Casimir bounds for V₅ as an edge-capped square

All 5 sites are V⁴⁺ (s = 1/2). H = Σ J Sᵢ·Sⱼ over 6 bonds (model values, cm⁻¹):
J = 120 on 1–2, 1–4
J = 100 on 1–5, 2–3, 2–5, 3–4
Bound E₀, the lowest of its 32 energies, by splitting H into solvable pieces.

Bounds are rounded outwards (lower ones down, upper ones up). Gaps, the slack and its shares come from the printed numbers.

If H is a sum of pieces, E₀ is at least the sum of their lowest eigenvalues. S(A) sums the spins on the sites A, so S(A)² = Σ s(s+1) + 2Σ Sᵢ·Sⱼ. Two such spins of sizes a and b, coupled to c (written a ⊗ b → c), have S(A)·S(B) = [c(c+1) − a(a+1) − b(b+1)]/2.

Minimizing each bond, E₀ ≥ −2×120×(1/2)×(1/2 + 1) − 4×100×(1/2)×(1/2 + 1) = −480. That would need S₁·S(2,4,5) = −3×0.75 = −2.25, below its minimum −1.25.

A star is a site with some of its neighbours. A linear program shares the couplings among stars:
  60 S₁·S(2,4,5) ≥ −60×(1/2)×(3/2 + 1) = −75
  60 S₂·S(1,3,5) ≥ −60×(1/2)×(3/2 + 1) = −75
  40 S₃·S(2,4) ≥ −40×(1/2)×(1 + 1) = −40
  60 S₄·S(1,3) ≥ −60×(1/2)×(1 + 1) = −60
  40 S₅·S(1,2) ≥ −40×(1/2)×(1 + 1) = −40
Pairs in several pieces get their full J: 2×60 = 120 on 1–2, 1–4; 60 + 40 = 100 on 1–5, 2–3, 2–5, 3–4. So E₀ ≥ −75 − 75 − 40 − 60 − 40 = −290. No weights do better: ⟨Sᵢ·Sⱼ⟩ = −0.5 on 1–2, 1–5, 2–5; −0.25 on 1–4, 2–3; −0.75 on 3–4 obeys all such inequalities at this energy. But it makes S(1,2,5)² = 2.25 + 2×(−3×0.5) = −0.75, below its minimum 0.75.

Adding triangles:
  20 S₁·S(2,4) ≥ −20×(1/2)×(1 + 1) = −20
  50 S(1,2,5)² ≥ 50×(1/2)×(3/2) = 37.5
  100 S₃·S(2,4) ≥ −100×(1/2)×(1 + 1) = −100
  100 S₁·S₄ ≥ −100×(1/2)×(1/2 + 1) = −75
Pairs in several pieces get their full J: 100 + 20 = 120 on 1–2, 1–4. Subtract the squares' s(s+1) terms, 150×0.75 = 112.5. So E₀ ≥ −20 + 37.5 − 100 − 75 − 112.5 = −270. Bicliques such as S(1,3)·S(2,4) gain nothing.

S(A)², S(B)² and S(A)·S(B) commute, so mixed pieces are solvable too, bonded or not:
  (200/3) S(3,5)·S(1,2,4) + (100/3) S(3,5)² + 60 S(1,2,4)² is least at 1 ⊗ 1/2 → 1/2: (200/3)×(−1) + (100/3)×2 + 60×(3/4) = 45
  (50/3) S(2,3,4)² ≥ (50/3)×(1/2)×(3/2) = 25/2
  −(200/3) S₃·S(1,5) + (50/3) S(1,5)² is least at 1/2 ⊗ 1 → 3/2: −(200/3)×(1/2) + (50/3)×2 = 0
  −(200/3) S₄·S(2,5) + (50/3) S(2,5)² is least at 1/2 ⊗ 1 → 3/2: −(200/3)×(1/2) + (50/3)×2 = 0
  −(260/3) S₂·S₄ ≥ −(260/3)×(1/2)×(1/2) = −65/3
Pairs in several pieces get their full J: 200/3 − 200/3 = 0 on 1–3, 3–5, 4–5; 200/3 + 100/3 = 100 on 1–5, 2–3, 2–5, 3–4; 120 + 100/3 − 200/3 − 260/3 = 0 on 2–4. Subtract the squares' s(s+1) terms, (1090/3)×(3/4) = 545/2. So E₀ ≥ 45 + 25/2 − 65/3 − 545/2 = −710/3.

Any state's mean energy bounds E₀ from above. A collinear state with 2, 4 down frustrates 1–5 and gives −2×30 − 3×25 + 25 = −110. In a coupled state Sᵢ acts as gᵢS(A) (projection theorem), with g = 1 at first. Joining A to B adds the energy K times the product S(A)·S(B), where K = Σ J gᵢgⱼ over the bonds between them:
  Align S(1,3) to 1: g = 1/2.
  Align S(2,4) to 1: g = 1/2.
  S(1,3) with S(2,4), 1 ⊗ 1 → 0: product (0 − 2 − 2)/2 = −2, K = 2×120×(1/2)×(1/2) + 2×100×(1/2)×(1/2) = 110, energy −220.
So E₀ ≤ −220, with S = 1/2 carried by S₅.

method | certified E₀ | relative gap to −227.8286
6 bonds | ≥ −480.00 | 111%
+ 11 stars | ≥ −290.00 | 27%
+ 1 triangle | ≥ −270.00 | 19%
+ 1 biclique | ≥ −270.00 | 19%
5 pieces as above | ≥ −236.67 | 3.9%
SDP, ⟨O†O⟩ ≥ 0 for O linear in the spins (10 moments, <0.1 s) | ≥ −353.98 | 55%
SDP, O quadratic (25 moments, <0.1 s) | ≥ −227.8356 | 0.0031%
collinear | ≤ −110.00 | 52%
coupled | ≤ −220.00 | 3.4%
diagonalization (blocks ≤ 5, <0.1 s) | −227.8287 to −227.8286 | 0

Uncertified ⟨Sᵢ·Sⱼ⟩ in the ground state (coupled state in brackets): −0.414 (−0.500) on 1–2, −0.543 (−0.500) on 1–4, −0.063 (0.000) on 1–5, −0.527 (−0.500) on 2–3, −0.125 (0.000) on 2–5, −0.414 (−0.500) on 3–4. The last split's slack, −227.8286 + 236.67 = 8.8414, divides among its pieces by how far their means in that state (from unrounded correlations) exceed their minima:
piece | mean | minimum | share
−(200/3) S₄·S(2,5) + (50/3) S(2,5)² | 2.58 | 0 | 29%
−(260/3) S₂·S₄ | −19.2 | −65/3 | 28%
−(200/3) S₃·S(1,5) + (50/3) S(1,5)² | 2.02 | 0 | 23%
(50/3) S(2,3,4)² | 13.49 | 12.5 | 11%
(200/3) S(3,5)·S(1,2,4) + (100/3) S(3,5)² + 60 S(1,2,4)² | 45.78 | 45 | 9%

Diagonalization finds S = 1/2 for the ground state. It puts other total spins, led by 3/2, above −96.14, so at least 131.6886 cm⁻¹ higher.